Sturmian bounds for H₁₀⁹⁺ as a piece of the honeycomb lattice

Nuclei 1–10, each of charge 1, are fixed in the xy plane at (0,0), (1,1), (3,1), (4,0), (4,2), (6,0), (6,2), (7,1), (9,1) and (10,2), with x in units of 0.25 and y in units of 0.25√3. An electron in ℝ³, at distances r₁, …, r₁₀ from them, has H = −½Δ − 1/r₁ − … − 1/r₁₀ in atomic units. We enclose its ground energy E.

Bounds are rounded outwards (lower ones down, upper ones up), and the ratios Mv/v up for E's lower bound and down for its upper one. Gaps and percentages of −E come from the printed bounds.

The point group C₂h makes the sites within {1,10}, {2,9}, {3,8}, {4,7} and {5,6} equivalent. The table gives the distances Rᵢⱼ, the potential of the other charges Zⱼ, and ⟨H⟩ (rounded up) in each nucleus's own 1s orbital. Distances, overlaps and matrices are shown rounded, but used unrounded.
site | to 1,10 | to 2,9 | to 3,8 | to 4,7 | to 5,6 | Σ Zⱼ/Rᵢⱼ | 1s energy
1 | 2.65 | 0.5, 2.29 | 0.866, 1.80 | 1, 1.73 | 1.32, 1.5 | 7.52 | −5.94
2 | 0.5, 2.29 | 2 | 0.5, 1.5 | 0.866, 1.32 | 0.866, 1.32 | 9.42 | −6.58
3 | 0.866, 1.80 | 0.5, 1.5 | 1 | 0.5, 0.866 | 0.5, 0.866 | 11.7 | −7.33
4 | 1, 1.73 | 0.866, 1.32 | 0.5, 0.866 | 1 | 0.5, 0.866 | 10.8 | −7.23
5 | 1.32, 1.5 | 0.866, 1.32 | 0.5, 0.866 | 0.5, 0.866 | 1 | 10.6 | −7.18
Site 3 gives E ≤ −7.33, and merging all 10 units of charge gives E ≥ −50.

In the inner product of −½Δ + k²/2, k/rᵢ = Σₙ Pᵢₙ/n, where Pᵢₙ projects on the n² Sturmians of shell n about site i (hydrogen orbitals, all with exponent k). So H ≥ −k²/2 exactly when K = Σ ZᵢPᵢₙ/n is at most k (Birman–Schwinger). Past shell N, replacing 1/n by 1/(N+1) raises K and gives a lower bound on E, while replacing it by 0 gives an upper bound. As Σₙ Pᵢₙ = 1, either leaves a finite matrix.

For N = 1, K ≤ 5 + ½Σ ZᵢPᵢ₁, and that sum's nonzero eigenvalues are those of Mᵢⱼ = S(Rᵢⱼ)Zⱼ, with the overlap S(R) = (1+kR)e^(−kR). For a positive v, the top one lies between the least and greatest (Mv)ᵢ/vᵢ (Collatz–Wielandt). At k = 5.9, S(0.5) = 0.207, S(0.866) = 0.037, S(1) = 0.019, S(1.32) = 0.0036, S(1.5) = 0.0014 and the rest are under 0.0005. Here are M, with its columns summed over equivalent sites, and a v:
M | 1,10 | 2,9 | 3,8 | 4,7 | 5,6 | v | Mv/v
1 | 1.000 | 0.207 | 0.037 | 0.019 | 0.005 | 1 | 1.269
2 | 0.207 | 1.000 | 0.208 | 0.040 | 0.040 | 1 | 1.496
3 | 0.037 | 0.208 | 1.019 | 0.244 | 0.244 | 1 | 1.752
4 | 0.019 | 0.040 | 0.244 | 1.019 | 0.244 | 1 | 1.566
5 | 0.005 | 0.040 | 0.244 | 0.244 | 1.019 | 1 | 1.552
So K ≤ 5 + 1.752/2 ≤ 5.9, and E ≥ −17.405.
For the upper bound, K ≥ Σ ZᵢPᵢ₁. At k = 3.1, S(0.5) = 0.541, S(0.866) = 0.251, S(1) = 0.185, S(1.32) = 0.084, S(1.5) = 0.054, S(1.73) = 0.030, S(1.80) = 0.025, S(2) = 0.015, S(2.29) = 0.0067 and S(2.65) = 0.0025. Here are M, with its columns summed over equivalent sites, and a v:
M | 1,10 | 2,9 | 3,8 | 4,7 | 5,6 | v | Mv/v
1 | 1.003 | 0.548 | 0.276 | 0.214 | 0.138 | 4 | 3.151
2 | 0.548 | 1.015 | 0.595 | 0.336 | 0.336 | 6 | 3.168
3 | 0.276 | 0.595 | 1.185 | 0.793 | 0.793 | 9 | 3.113
4 | 0.214 | 0.336 | 0.793 | 1.185 | 0.793 | 8 | 3.228
5 | 0.138 | 0.336 | 0.793 | 0.793 | 1.185 | 8 | 3.190
So K reaches 3.113 ≥ 3.1, and E ≤ −4.805.

More shells, with k tuned, give these bounds in interval arithmetic. Only functions invariant under C₂h are needed, as the ground state is positive.
N | functions | tail 10/(N+1) | lower | upper | gap/(−E) | time
1 | 5 | 5 | −16.9 | −4.9 | 109% | 30 ms
2 | 20 | 10/3 | −12.2 | −7.8 | 40% | 20 ms
3 | 50 | 5/2 | −11.3 | −9.5 | 16% | 30 ms
4 | 100 | 2 | −11.08 | −10.42 | 6.0% | 40 ms
6 | 280 | 10/7 | −10.997 | −10.908 | 0.81% | 90 ms
8 | 600 | 10/9 | −10.986 | −10.960 | 0.24% | 0.3 s
12 | 1820 | 10/13 | −10.9807 | −10.9747 | 0.055% | 3.5 s
From N = 8 to 12 the gap falls like N^−3.6. The upper bound passes site 3's −7.33 by N = 2. An uncertified Ritz calculation in 466 Gaussians gives −10.9784.

A cut only misprices the weight beyond it. Here, uncertified, are the N = 12 trial state's weights ⟨Pᵢₙ⟩ in percent, the Gaussians' ⟨1/rᵢ⟩ = −∂E/∂Zᵢ, and the same derivative of the N = 2 lower bound.
site | n=1 | 2 | 3 | 4 | 5 | 6 | n>6 | ⟨1/rᵢ⟩ | at N=2
1 | 1.4 | 8.0 | 21.9 | 30.4 | 22.3 | 9.4 | 6.6 | 0.799 | 1.27
2 | 6.4 | 20.6 | 32.0 | 24.8 | 10.3 | 3.2 | 2.7 | 1.08 | 1.48
3 | 29.9 | 38.2 | 22.6 | 6.5 | 1.7 | 0.5 | 0.6 | 1.73 | 2.09
4 | 25.1 | 42.1 | 24.9 | 5.8 | 1.2 | 0.4 | 0.5 | 1.66 | 1.95
5 | 24.1 | 42.6 | 25.9 | 5.5 | 1.0 | 0.4 | 0.5 | 1.64 | 1.92
So ⟨−½Δ⟩ ≈ −10.98 + 2×0.799 + 2×1.08 + 2×1.73 + 2×1.66 + 2×1.64 ≈ 2.8. Cutting only some sites from 8 shells to 2 drops the lower bound from −10.99 to −11.52 for {1,10} (4.8% of −E), −11.27 for {2,9} (2.6%), −11.05 for {3,8} (0.55%), −11.05 for {4,7} (0.55%) and −11.04 for {5,6} (0.46%).

Taking one nucleus away, with the others fixed, releases its repulsion less the rise in E:
removed | N | new E | repulsion lost | net energy released
1 | 8 | [−10.223, −10.205] | [7.5237, 7.5238] | [6.748, 6.773]
2 | 8 | [−10.005, −9.984] | [9.4243, 9.4244] | [8.427, 8.455]
3 | 8 | [−9.486, −9.461] | [11.6854, 11.6855] | [10.165, 10.197]
4 | 8 | [−9.497, −9.471] | [10.7973, 10.7974] | [9.287, 9.320]
5 | 8 | [−9.500, −9.474] | [10.6426, 10.6427] | [9.135, 9.168]
Losing nucleus 3 provably releases most among these.